Casimir bounds for Ni₈Mn₄ as a cubane inside an eight-membered ring

Sites 1…5, 7, 9, 11 are Ni²⁺ (s = 1); sites 6, 8, 10, 12 are Mn²⁺ (s = 5/2). H = Σ J Sᵢ·Sⱼ over 26 bonds (model values, cm⁻¹):
J = 20 on 1–5, 2–7, 3–9, 4–11
J = 12 on 1–3, 1–6, 2–4, 2–8, 3–10, 4–12, 5–6, 5–12, 6–7, 7–8, 8–9, 9–10, 10–11, 11–12
J = 4 on 1–2, 1–4, 2–3, 3–4
J = 2 on 1–12, 2–6, 3–8, 4–10
Bound E₀, the lowest of its 8,503,056 energies, by splitting H into solvable pieces.

Bounds are rounded outwards (lower ones down, upper ones up). Gaps, the slack and its shares come from the printed numbers.

If H is a sum of pieces, E₀ is at least the sum of their lowest eigenvalues. S(A) sums the spins on the sites A, so S(A)² = Σ s(s+1) + 2Σ Sᵢ·Sⱼ. Two such spins of sizes a and b, coupled to c (written a ⊗ b → c), have S(A)·S(B) = [c(c+1) − a(a+1) − b(b+1)]/2. Images are under the 4 symmetries generated by (1 2 3 4)(5 7 9 11)(6 8 10 12).

Minimizing each bond, E₀ ≥ −4×4×1×(1 + 1) − 2×12×1×(1 + 1) − 4×20×1×(1 + 1) − 12×12×1×(5/2 + 1) − 4×2×1×(5/2 + 1) = −772. That would need S₁·S(2…6,12) = −4×2 − 2×3.5 = −15, below its minimum −10.

A star is a site with some of its neighbours. A linear program shares the couplings among stars:
  2 S₁·S(3,5,6,12) ≥ −2×1×(7 + 1) = −16; likewise S₂·S(4,6,7,8), S₃·S(1,8,9,10) and S₄·S(2,10,11,12)
  4 S₁·S(3,4,6) ≥ −4×1×(9/2 + 1) = −22; likewise S₂·S(1,4,8), S₃·S(1,2,10) and S₄·S(2,3,12)
  12 S₅·S(1,6,12) ≥ −12×1×(6 + 1) = −84; likewise S₇·S(2,6,8), S₉·S(3,8,10) and S₁₁·S(4,10,12)
  6 S₁·S(5,6) ≥ −6×1×(7/2 + 1) = −27; likewise S₂·S(7,8), S₃·S(9,10) and S₄·S(11,12)
Pairs in several pieces get their full J: 2×4 + 2×2 = 12 on 1–3; 12 + 6 + 2 = 20 on 1–5; 6 + 4 + 2 = 12 on 1–6 (and pairs equivalent by symmetry). So E₀ ≥ −4×16 − 4×22 − 4×84 − 4×27 = −596. No weights do better: ⟨Sᵢ·Sⱼ⟩ = −1 on 1–2, 1–3, 1–5; −3.5 on 1–6, 5–6; −2.5 on 1–12, 5–12 (and images) obeys all such inequalities at this energy. But it makes S(1,5,6)² = 12.75 + 2×(−1 − 2×3.5) = −3.25, below its minimum 0.75.

Adding triangles and tetrahedra:
  2 S(1,2,3,4)² ≥ 0
  4 S₅·S(1,6,12) ≥ −4×1×(6 + 1) = −28; likewise S₇·S(2,6,8), S₉·S(3,8,10) and S₁₁·S(4,10,12)
  4 S₁·S(3,6) ≥ −4×1×(7/2 + 1) = −18; likewise S₂·S(4,8), S₃·S(1,10) and S₄·S(2,12)
  4 S(1,5,6)² ≥ 4×(1/2)×(3/2) = 3; likewise S(2,7,8)², S(3,9,10)² and S(4,11,12)²
  S(1,5,12)² ≥ (1/2)×(3/2) = 0.75; likewise S(2,6,7)², S(3,8,9)² and S(4,10,11)²
  6 S₅·S(1,12) ≥ −6×1×(7/2 + 1) = −27; likewise S₇·S(2,6), S₉·S(3,8) and S₁₁·S(4,10)
Pairs in several pieces get their full J: 3×4 = 12 on 1–3; 8 + 6 + 4 + 2 = 20 on 1–5; 8 + 4 = 12 on 1–6, 5–6; 6 + 4 + 2 = 12 on 5–12 (and pairs equivalent by symmetry). Subtract the squares' s(s+1) terms, 48×2 + 20×8.75 = 271. So E₀ ≥ −4×28 − 4×18 + 4×3 + 4×0.75 − 4×27 − 271 = −548. Bicliques such as S(1,2)·S(3,4,6) gain nothing.

S(A)², S(B)² and S(A)·S(B) commute, so mixed pieces are solvable too, bonded or not:
  (93/20) S₁·S(3,5,6) + (13/20) S(3,5,6)² is least at 1 ⊗ 7/2 → 5/2: (93/20)×(−9/2) + (13/20)×(63/4) = −171/16 [4 images]
  (37/4) S₅·S(1,6,12) + (37/40) S(1,6,12)² is least at 1 ⊗ 5 → 4: (37/4)×(−6) + (37/40)×30 = −111/4 [4 images]
  −(13/10) S₆·S(2,3,8) + (13/20) S(2,3,8)² is least at 5/2 ⊗ 5/2 → 5: −(13/10)×(25/4) + (13/20)×(35/4) = −39/16 [4 images]
  (73/20) S₁·S(5,6) + (29/40) S(5,6)² is least at 1 ⊗ 5/2 → 3/2: (73/20)×(−7/2) + (29/40)×(35/4) = −1029/160 [4 images]
  (27/40) S(1,2,3)² ≥ 0; likewise S(1,2,4)², S(1,3,4)² and S(2,3,4)²
  (49/20) S₅·S(1,12) + (7/20) S(1,12)² is least at 1 ⊗ 7/2 → 5/2: (49/20)×(−9/2) + (7/20)×(63/4) = −441/80 [4 images]
  −(11/20) S₆·S(2,8) + (11/40) S(2,8)² is least at 5/2 ⊗ 5/2 → 5: −(11/20)×(25/4) + (11/40)×(35/4) = −33/32 [4 images]
  −(13/10) S₁·S₉ ≥ −(13/10)×1×1 = −13/10; likewise S₂·S₁₁, S₃·S₅ and S₄·S₇
  (3/10) S₅·S₁₂ ≥ −(3/10)×1×(5/2 + 1) = −21/20; likewise S₆·S₇, S₈·S₉ and S₁₀·S₁₁
Pairs in several pieces get their full J: 2×27/20 + 13/10 = 4 on 1–2; 2×93/20 + 2×27/20 = 12 on 1–3; 37/4 + 93/20 + 73/20 + 49/20 = 20 on 1–5; 93/20 + 73/20 + 37/20 + 13/10 + 11/20 = 12 on 1–6; 13/10 − 13/10 = 0 on 1–9, 1–10; 37/20 + 13/10 + 7/10 − 11/20 − 13/10 = 2 on 1–12; 37/4 + 29/20 + 13/10 = 12 on 5–6; 37/4 + 49/20 + 3/10 = 12 on 5–12; 37/20 − 11/20 − 13/10 = 0 on 6–8 (and pairs equivalent by symmetry). Subtract the squares' s(s+1) terms, (138/5)×2 + 18×(35/4) = 2127/10. So E₀ ≥ −4×171/16 − 4×111/4 − 4×39/16 − 4×1029/160 − 4×441/80 − 4×33/32 − 4×13/10 − 4×21/20 − 2127/10 = −875/2.

Any state's mean energy bounds E₀ from above. A collinear state with 2, 3, 4, 5, 7, 9, 11 down frustrates 1–6, 1–12, 2–3, 2–4, 2–7, 3–4, 3–9, 4–11 and gives −11×30 − 20 − 12 − 3×5 − 2×4 + 2×4 + 5 + 12 + 3×20 + 30 = −270. In a coupled state Sᵢ acts as gᵢS(A) (projection theorem), with g = 1 at first. Joining A to B adds the energy K times the product S(A)·S(B), where K = Σ J gᵢgⱼ over the bonds between them:
  Align S(3,11) to 2: g = 1/2.
  S(3,11) with S₁₀, 2 ⊗ 5/2 → 1/2: product (0.75 − 6 − 8.75)/2 = −7, K = 2×12×(1/2) = 12, energy −84; g scales by (6 − 7)/0.75 = −4/3 and 7/3.
  S₁ with S₆, 1 ⊗ 5/2 → 3/2: product (3.75 − 2 − 8.75)/2 = −3.5, K = 12, energy −42; g scales by (2 − 3.5)/3.75 = −2/5 and 7/5.
  S₂ with S₈, 1 ⊗ 5/2 → 3/2: product (3.75 − 2 − 8.75)/2 = −3.5, K = 12, energy −42; g scales by (2 − 3.5)/3.75 = −2/5 and 7/5.
  S(2,8) with S(3,10,11), 3/2 ⊗ 1/2 → 2: product (6 − 3.75 − 0.75)/2 = 0.75, K = 4×(−2/3)×(−2/5) + 2×(−2/3)×(7/5) = −0.8, energy −0.6; g scales by (3.75 + 0.75)/6 = 3/4 and 1/4.
  S(2,3,8,10,11) with S₉, 2 ⊗ 1 → 1: product (2 − 6 − 2)/2 = −3, K = 20×(−1/6) + 12×(21/20) + 12×(7/12) = 244/15, energy −48.8; g scales by (6 − 3)/2 = 3/2 and −1/2.
  S(1,6) with S(2,3,8,9,10,11), 3/2 ⊗ 1 → 5/2: product (8.75 − 3.75 − 2)/2 = 1.5, K = 4×(−9/20)×(−2/5) + 12×(−2/5)×(−1/4) + 2×(−9/20)×(7/5) = 0.66, energy 0.99; g scales by (3.75 + 1.5)/8.75 = 3/5 and 2/5.
  S₄ with S₁₂, 1 ⊗ 5/2 → 3/2: product (3.75 − 2 − 8.75)/2 = −3.5, K = 12, energy −42; g scales by (2 − 3.5)/3.75 = −2/5 and 7/5.
  S(1,2,3,6,8,9,10,11) with S₇, 5/2 ⊗ 1 → 3/2: product (3.75 − 8.75 − 2)/2 = −3.5, K = 20×(−9/50) + 12×(21/25) + 12×(63/100) = 14.04, energy −49.14; g scales by (8.75 − 3.5)/3.75 = 7/5 and −2/5.
  S(1,2,3,6…11) with S(4,12), 3/2 ⊗ 3/2 → 3: product (12 − 3.75 − 3.75)/2 = 2.25, K = −0.5936, energy −1.3356; g scales by 1/2 and 1/2.
  S(1,2,3,4,6…12) with S₅, 3 ⊗ 1 → 2: product (6 − 12 − 2)/2 = −4, K = 20×(−21/125) + 12×(147/250) + 12×(7/10) = 12.096, energy −48.384.
So E₀ ≤ −84 − 3×42 − 0.6 − 48.8 + 0.99 − 49.14 − 1.3356 − 48.384 = −357.2696, with S = 2.

method | certified E₀ | relative gap to −389.50
26 bonds | ≥ −772.00 | 98.2%
+ 288 stars | ≥ −596.00 | 53%
+ 17 triangles and tetrahedra | ≥ −548.00 | 41%
+ 27 bicliques | ≥ −548.00 | 41%
36 pieces as above | ≥ −437.50 | 12%
best mixed pieces found on pairs, ≤ 6 connected sites, stars or bicliques (0.3 s) | ≥ −423.01 | 8.6%
SDP, ⟨O†O⟩ ≥ 0 for O linear in the spins (18 moments, <0.1 s) | ≥ −525.65 | 35%
SDP, O quadratic (585 moments, 0.5 s) | ≥ −399.60 | 2.6%
collinear | ≤ −270.00 | 31%
coupled | ≤ −357.26 | 8.3%
matrix-product state (80 multiplets kept, S = 4, 4 s) | ≤ −389.50 | 0

Uncertified ⟨Sᵢ·Sⱼ⟩, averaged over images, in the matrix-product state (coupled state in brackets): 0.04 (0.22) on 1–2, −1.18 (0.19) on 1–3, −0.01 (0.48) on 1–5, −2.29 (−3.50) on 1–6, −0.09 (−0.79) on 1–12, −2.17 (−1.69) on 5–6, −3.05 (−3.10) on 5–12. The last split's slack, −389.5 + 437.5 = 48, divides among its pieces by how far their means in that state (from unrounded correlations) exceed their minima:
piece | mean | minimum | share with images
3.65 S₁·S(5,6) + 0.725 S(5,6)² | −3.74 | −1029/160 | 22%
0.675 S(1,2,3)² | 2.55 | 0 | 21%
2.45 S₅·S(1,12) + 0.35 S(1,12)² | −3.8 | −5.5125 | 14%
−1.3 S₆·S(2,3,8) + 0.65 S(2,3,8)² | −0.9 | −2.4375 | 13%
4.65 S₁·S(3,5,6) + 0.65 S(3,5,6)² | −9.53 | −10.6875 | 10%
9.25 S₅·S(1,6,12) + 0.925 S(1,6,12)² | −26.82 | −27.75 | 8%
−1.3 S₁·S₉ | −0.45 | −1.3 | 7%
−0.55 S₆·S(2,8) + 0.275 S(2,8)² | −0.59 | −33/32 | 4%
0.3 S₅·S₁₂ | −0.91 | −1.05 | 1%